Josephson array at offset charge 1/2 on the simple cubic lattice: moment bootstrap

On the infinite simple cubic lattice, each site has a phase θ and an integer charge n = −i∂/∂θ. A site has 6 neighbours. With ν = n − 1/2 and θ_ij = θ_i − θ_j,
H = ½ Σ ν_i² + (1/9) Σ_⟨ij⟩ ν_i ν_j − 0.05 Σ_⟨ij⟩ cos θ_ij.
Bound the ground-state energy per site, e.

Bounds and proved ranges are rounded outwards (lower ends down, upper ends up). Gaps come from the rounded bounds.

A first lower bound is an uncertainty relation. Let C + iS = 0.05 Σ_j exp i(θ − θ_j) around a site, so that C² + S² ≤ 0.09. For A = ν − i(7/4)S, A†A ≥ 0 reads ν² ≥ (7/4)C − (49/16)S². Using 2ν_i ν_j ≥ −ν_i² − ν_j², a site's energy is at least (1/6)ν² − ½C ≥ (49/96)C² − (5/24)C − 0.0459375, so e ≥ −0.068. Using instead ν² ≥ 1/4 and C ≤ 0.3 gives −13/120.

Trial states give the upper bounds 0.0417 from a mean-field product with ⟨n⟩ = 0.00 to 1.00 and |⟨exp iθ⟩| = 0.00; 0.0401 from a product of clusters of 4 sites.

The bootstrap works with the moments of a large periodic lattice's ground state, which stays a ground state when averaged over the space group, complex conjugation, the global phase and (θ, ν) → (−θ, −ν). Let 1 be a neighbour of site 0, and average over the choices. Products are Weyl-ordered. Then
e = ½⟨ν²⟩ + (1/3)⟨ν₀ν₁⟩ − 0.15⟨cos(θ₀ − θ₁)⟩.
Minimizing this under constraints that the ground state obeys gives a lower bound. For any operators O, the matrix ⟨O†O′⟩ is positive (positivity), and ⟨[H, O]⟩ = 0 (stationarity). As no O can lower the energy, the matrix G(O, O′) = ½⟨O†[H, O′] + O′†[H, O]⟩ is positive too (stability). For example,
G(ν, ν) = 0.15⟨cos(θ₀ − θ₁)⟩
G(exp(iθ), exp(iθ)) = 1/2

The first rung is positivity for the operators 1, ν₀, and ν_j and exp ±iθ_0j for the 6 neighbours j of site 0. Later rungs add stationarity and stability, which grow with the moments in use, and these groups of operators (not counting any that the first rung has):
phases (25 operators): exp iθ within two steps
far (78 operators): ν and exp iθ_ij on bonds with an end within one step
two-step (66 operators): exp iθ_ik for two-step paths ijk that contain site 0
doubles (102 operators): exp 2iθ_ij on bonds at site 0, and exp ±i(θ_ji + θ_jk) for paths ijk that contain site 0
kicks (38 operators): exp iθ_i times 1, ν_i, ν_j or exp iθ_ij on the same bonds
currents (24 operators): ν_i exp ±iθ_ij there
integers: ⟨O†N(N − 1)O′⟩ is positive for phase factors O, as N = n₀ or n₀ + n_j is a whole number
Each dual certificate is checked in interval arithmetic. Its residual is controlled by a priori bounds from ⟨ν²⟩ ≤ 2.2, which holds because e is at most the energy of n = 0.

Each row keeps the earlier constraints. Where there was a choice, the first column shows the gap that each candidate would leave, and the best was taken. Gaps to 0.0401 are relative to the best trial state's gain over the state n = 0, which is 5/24 − 0.0401 ≈ 0.1682.
gap if added | added | moments | largest matrix | e ≥ | gap | seconds (other candidates excluded)
– | first rung | 10 | 20 | −0.0263 | 39% | 0.02
phases 39%, far 38%, two-step 33%, doubles 33%, kicks 29%, currents 29%, integers 22%, stationarity 39%, stability 39% | integers | 46 | 20 | 0.0036 | 22% | 0.03
phases 22%, far 20%, two-step 16%, doubles 14%, kicks 14%, currents 16%, stationarity 22%, stability 22% | kicks | 57 | 38 | 0.0166 | 14% | 0.07
phases 12%, far 13%, two-step 12%, doubles 14%, currents 14%, stationarity 14%, stability 14% | two-step | 213 | 86 | 0.0201 | 12% | 0.3
phases 12%, far 10%, doubles 11%, currents 11%, stationarity 12%, stability 12% | far | 281 | 164 | 0.0228 | 10% | 1
phases 9.6%, doubles 8.1%, currents 8.6%, stationarity 10%, stability 10% | doubles | 498 | 266 | 0.0265 | 8.1% | 6
phases 8.0%, currents 6.4%, stationarity 8.1%, stability 8.1% | currents | 508 | 290 | 0.0293 | 6.4% | 7
phases 6.4%, stationarity 6.2%, stability 6.4% | stationarity | 508 | 290 | 0.0297 | 6.2% | 9
phases 6.2%, stability 6.2% | phases | 508 | 290 | 0.0297 | 6.2% | 6
– | stability | 1164 | 290 | 0.0297 | 6.2% | 22
The last rung has 43 stationarity equations. Its gap is 27% without integers, 8.2% without far, 8.0% without currents, 7.9% without doubles, 7.8% without two-step, 6.4% without stationarity and still 6.2% without any one of phases, stability or kicks.

Some optimal moments of the first and last rungs follow. They are uncertified, and quantities at an optimum use their unrounded values. Extremizing a moment on the last rung, with the energy held below the best trial state's, proves a range for it. A dash marks a first-rung moment that isn't in e, or a range that wasn't calculated.
moment | first rung | last rung | proved range
⟨ν²⟩ | 0.048 | 0.251 | 0.249 to 0.315
⟨cos(θ₀ − θ₁)⟩ | 0.32 | 0.23 | 0.02 to 0.40
⟨ν₀ν₁⟩ | −0.01 | −0.19 | −0.28 to −0.09
⟨cos(2θ₀ − 2θ₁)⟩ | – | −0.003 | –
In all, 0.0297 ≤ e ≤ 0.0401.

With integers, kicks, two-step, far and doubles added, at other Josephson couplings:
factor | e ≥ | trial state's e | ⟨ν²⟩
1/4 | 0.04112 | 0.04157 | 0.2499 to 0.2527
1/2 | 0.0391 | 0.0413 | 0.249 to 0.263
2 | −0.029 | 0.020 | 0.24 to 0.57
4 | −0.182 | −0.128 | 0.25 to 0.75